Certified bond orders and charges of pyridazine in the Hubbard model

The molecule is C₄H₄N₂, with the SMILES c1ccnnc1. Its six heavy atoms, numbered in that order, have one π orbital each, and the six bonds are 1–2–3–4–5–6 and 1–6. The Hamiltonian is H = −t Σ hᵢⱼ + Σ εᵢnᵢ + U Σ nᵢ↑nᵢ↓, where hᵢⱼ = Σσ (c†ᵢσ cⱼσ + h.c.) hops along a bond. Here t = 1 and U = 1, so energies are in units of t. The site energy εᵢ is −0.5 on nitrogens 4 and 5, and 0 elsewhere.

Consider the lowest state of this finite lattice model with six π electrons and total spin S = Sᶻ = 0, or the equal mixture if there are several. We bound its expectation values of 11 local operators X, such as h₃₄, n₄, n₃↑n₃↓ and S₁·S₂. A bond's order is ⟨hᵢⱼ⟩/2.

Bounds are rounded outwards (lower ones down, upper ones up). Ratios and percentages come from the printed numbers.

The Hückel levels are −2.217, −1.213, −1.101, 0.727, 0.930 and 1.873, so six free electrons close a shell below a gap of 1.828. Atom by atom, the frontier orbitals are (0.26, −0.26, −0.56, −0.35, 0.35, 0.56) at −1.101 and (0.45, −0.45, −0.12, 0.53, −0.53, 0.12) at 0.727. A Lanczos vector of spin 0 over 400 determinants shows that the lowest singlet has ⟨H⟩ ≤ −7.6503, against −7.5512 for the best determinant found, a correlation energy of 0.0991. So that singlet's ⟨X⟩ lies between the least and greatest values over all moments that obey its ceiling on ⟨H⟩, make ⟨A†B⟩ a positive semidefinite matrix, and have ⟨A†Z⟩ = 0 for Z = Σnᵢ − 6 and the total Sᶻ and S⁺. They are also invariant under spin rotations and the symmetry (1↔2, 3↔6, 4↔5). A and B run over 1, cᵢσ, nᵢ, nᵢ↑nᵢ↓, cᵢ↑cᵢ↓ and the spins Sᵢ and the families below, together with adjoints, spin-rotated images and i ↔ j.

level | added | moments | ⟨H⟩ ≥ | room under the ceiling | room/correlation energy | seconds for all X
1 | nᵢ↓cᵢ↑ on the 6 atoms | 90 | −7.7024 | 0.0521 | 53% | 1.9
2 | Sᶻᵢcⱼ↑ + S⁻ᵢcⱼ↓ on the 6 bonds; Sᶻᵢcₖ↑ + S⁻ᵢcₖ↓ on the 6 pairs i, k two bonds apart | 281 | −7.6650 | 0.0147 | 15% | 6.0
3 | c†ⱼ↓cᵢ↑cᵢ↓ on the 6 bonds; nᵢcⱼ↑ on the 6 bonds; c†ᵢσ cⱼσ′ and cᵢσ cⱼσ′ on the 6 bonds | 657 | −7.6542 | 0.0039 | 3.9% | 32
4 | stationarity conditions, ⟨[H, A†B]⟩ = 0, true of any eigenstate, for A and B of the form cᵢ↑ or nᵢ↓cᵢ↑ | 657 | −7.6542 | 0.0039 | 3.9% | 31

Each end of each interval on ⟨X⟩ has its own verified certificate.

X | free electrons | level 1 | level 2 | level 3 | level 4 | symmetry-averaged trial state
h₁₂ | 1.346 | [1.06, 1.53] | [1.19, 1.44] | [1.2611, 1.3854] | [1.3148, 1.3338] | 1.3252
h₁₆ | 1.310 | [1.08, 1.49] | [1.18, 1.41] | [1.2443, 1.3534] | [1.2926, 1.3070] | 1.3003
h₃₄ | 1.345 | [1.11, 1.50] | [1.21, 1.43] | [1.2711, 1.3775] | [1.3182, 1.3324] | 1.3260
h₄₅ | 1.282 | [1.02, 1.50] | [1.15, 1.40] | [1.2166, 1.3438] | [1.2716, 1.2906] | 1.2817
h₃₄ − h₄₅ | 0.063 | [−0.38, 0.46] | [−0.18, 0.27] | [−0.0696, 0.1575] | [0.0287, 0.0595] | 0.0443
n₃ | 0.923 | [0.82, 1.06] | [0.881, 1.000] | [0.9099, 0.9707] | [0.9379, 0.9424] | 0.9401
n₄ | 1.124 | [0.99, 1.21] | [1.044, 1.154] | [1.0712, 1.1276] | [1.0958, 1.1033] | 1.0995
n₃↑n₃↓ | 0.213 | [0.112, 0.240] | [0.151, 0.218] | [0.1698, 0.2037] | [0.1842, 0.1906] | 0.1878
n₄↑n₄↓ | 0.316 | [0.182, 0.326] | [0.228, 0.303] | [0.2490, 0.2874] | [0.2650, 0.2728] | 0.2696
S₁·S₂ | −0.170 | [−0.52, 0.52] | [−0.255, −0.157] | [−0.2304, −0.1808] | [−0.2127, −0.1968] | −0.2026
S₄·S₅ | −0.154 | [−0.51, 0.51] | [−0.241, −0.143] | [−0.2161, −0.1668] | [−0.1988, −0.1821] | −0.1883

Level 2 proves that atom 4 has a negative π charge. Level 3 proves that the interaction lowers ⟨n₃↑n₃↓⟩, that the interaction lowers ⟨S₁·S₂⟩ and that atom 3 has a positive π charge. Level 4 proves that bond 3–4 has a higher order than 4–5. Subtracting level 4's intervals of h₃₄ and h₄₅ would give [0.0276, 0.0608], 1.08 times as wide as bounding the difference itself. Stationarity narrows the intervals by 66% for S₄·S₅ up to 93% for n₃.

A worse trial state raises the ceiling. At level 3 the interval for h₄₅ then grows like this:

ceiling raised by | room | interval | width/√room
0 | 0.0039 | [1.2166, 1.3438] | 2.0
0.004 | 0.0079 | [1.1885, 1.3698] | 2.0
0.01 | 0.0139 | [1.1573, 1.3979] | 2.0
0.06 | 0.0639 | [1.0069, 1.5217] | 2.0

From the first row to the third, the width goes as the room to the power 0.50, near the ½ expected if the least energy at fixed ⟨X⟩ is quadratic in ⟨X⟩.